Relaxation rate of a birth–death process with inflow

A count n = 0, 1, 2, … rises by one at rate b(n) = 16 (inflow) and falls by one at rate d(n) = 0.5n(n − 1) + 10n/(n² + 1) (pairwise competition + substrate-inhibited removal). Bound the generator's gap Δ, with no cut-off on n.

Bounds are rounded outwards (lower ones down, upper ones up), and the constant B in Hardy's inequality is rounded up. Percentages come from the printed bounds.

For any observable f, the differences f(n+1) − f(n) decay under a tridiagonal matrix whose row n is −d(n), a(n) = b(n) + d(n+1), −b(n+1). Constants drop out, so its lowest level is Δ. A positive trial vector with successive ratios v(n) gives Chen's Barta-type bound Δ ≥ inf κ(n), κ = a(n) − d(n)/v(n−1) − b(n+1)v(n).
With v = 1, κ = (n⁵ + 2n⁴ + 3n³ − 8n² − 8n + 10)/[(n² + 1)(n² + 2n + 2)], and runs 5, 0, 1, 40/17, 3.57, 4.70, …. Its least value is at n = 1, and gives no bound.

From π(n+1)/π(n) = b(n)/d(n+1), the equilibrium π runs 0.0031, 0.0099, 0.032, 0.084, 0.162, 0.217, 0.209, 0.149, 0.082, 0.035, 0.012, 0.0035, …, with median 5. Hardy's inequality gives Δ ≥ 1/(4B), where B is the largest product of a tail's probability and the resistance Σ1/(πb) between it and the median. From the unrounded π, the largest on each side are 0.129 × 1.13 for n ≤ 3 and 0.283 × 0.587 for n ≥ 7. So Δ ≥ 1/(4 × 0.167) ≥ 1.49.

To force κ ≥ x, take p(n) = b(n+1)v(n) from the pivots p(n) = a(n) − x − b(n)d(n)/p(n−1):
n | b | d | a | p at x = 4.2, rounded down | at 4.3, up
0 | 16 | 0 | 21 | 16.8 | 16.7
1 | 16 | 5 | 21 | 12.03 | 11.91
2 | 16 | 5 | 22 | 11.14 | 10.99
3 | 16 | 6 | 414/17 | 11.53 | 11.32
4 | 16 | 142/17 | 363/13 | 12.13 | 11.82
5 | 16 | 155/13 | 1207/37 | 12.69 | 12.19
6 | 16 | 615/37 | 38.4 | 13.24 | 12.29
7 | 16 | 22.4 | 588/13 | 13.96 | 11.77
8 | 16 | 380/13 | 2177/41 | 15.39 | 9.062
9 | 16 | 1521/41 | 6261/101 | 19.22 | −7.809
10 | 16 | 4645/101 | 4386/61 | – | –
As p(9) ≥ b(10), continue with v = 1. Then κ(10 + j) − 4.2 ≥ (5j⁵ + 239j⁴ + 4533j³ + 42487j² + 195758j + 351888)/[5(j² + 22j + 122)(j² + 20j + 101)] ≥ 0, so Δ ≥ 4.2. The pivot −7.809 shows that a finite block has a level at or below 4.3, so Δ ≤ 4.3.

The same two tests, with x optimized:
pivots kept | tail v | Δ ≥ | Δ ≤ | width over the best upper bound | seconds
2 | 1 | 0.999 | 12.1 | 262% | 0.1
4 | 1 | 1.86 | 6.94 | 120% | 0.1
6 | 1 | 3.40 | 5.31 | 45% | 0.2
9 | 1 | 4.192 | 4.37 | 4.2% | 0.1
11 | 1 | 4.2359 | 4.251 | 0.36% | 0.2
13 | 1 | 4.23864 | 4.23929 | 0.015% | 0.1
15 | 1 | 4.23873 | 4.23876 | <0.001% | 0.2

So 4.23873 ≤ Δ ≤ 4.23876, a width of under 0.001% of the upper bound. Hardy reaches 35% of that bound. The test function n has ⟨b⟩/Var n ≈ 16.0/3.36, about 1.12 times that bound (uncertified).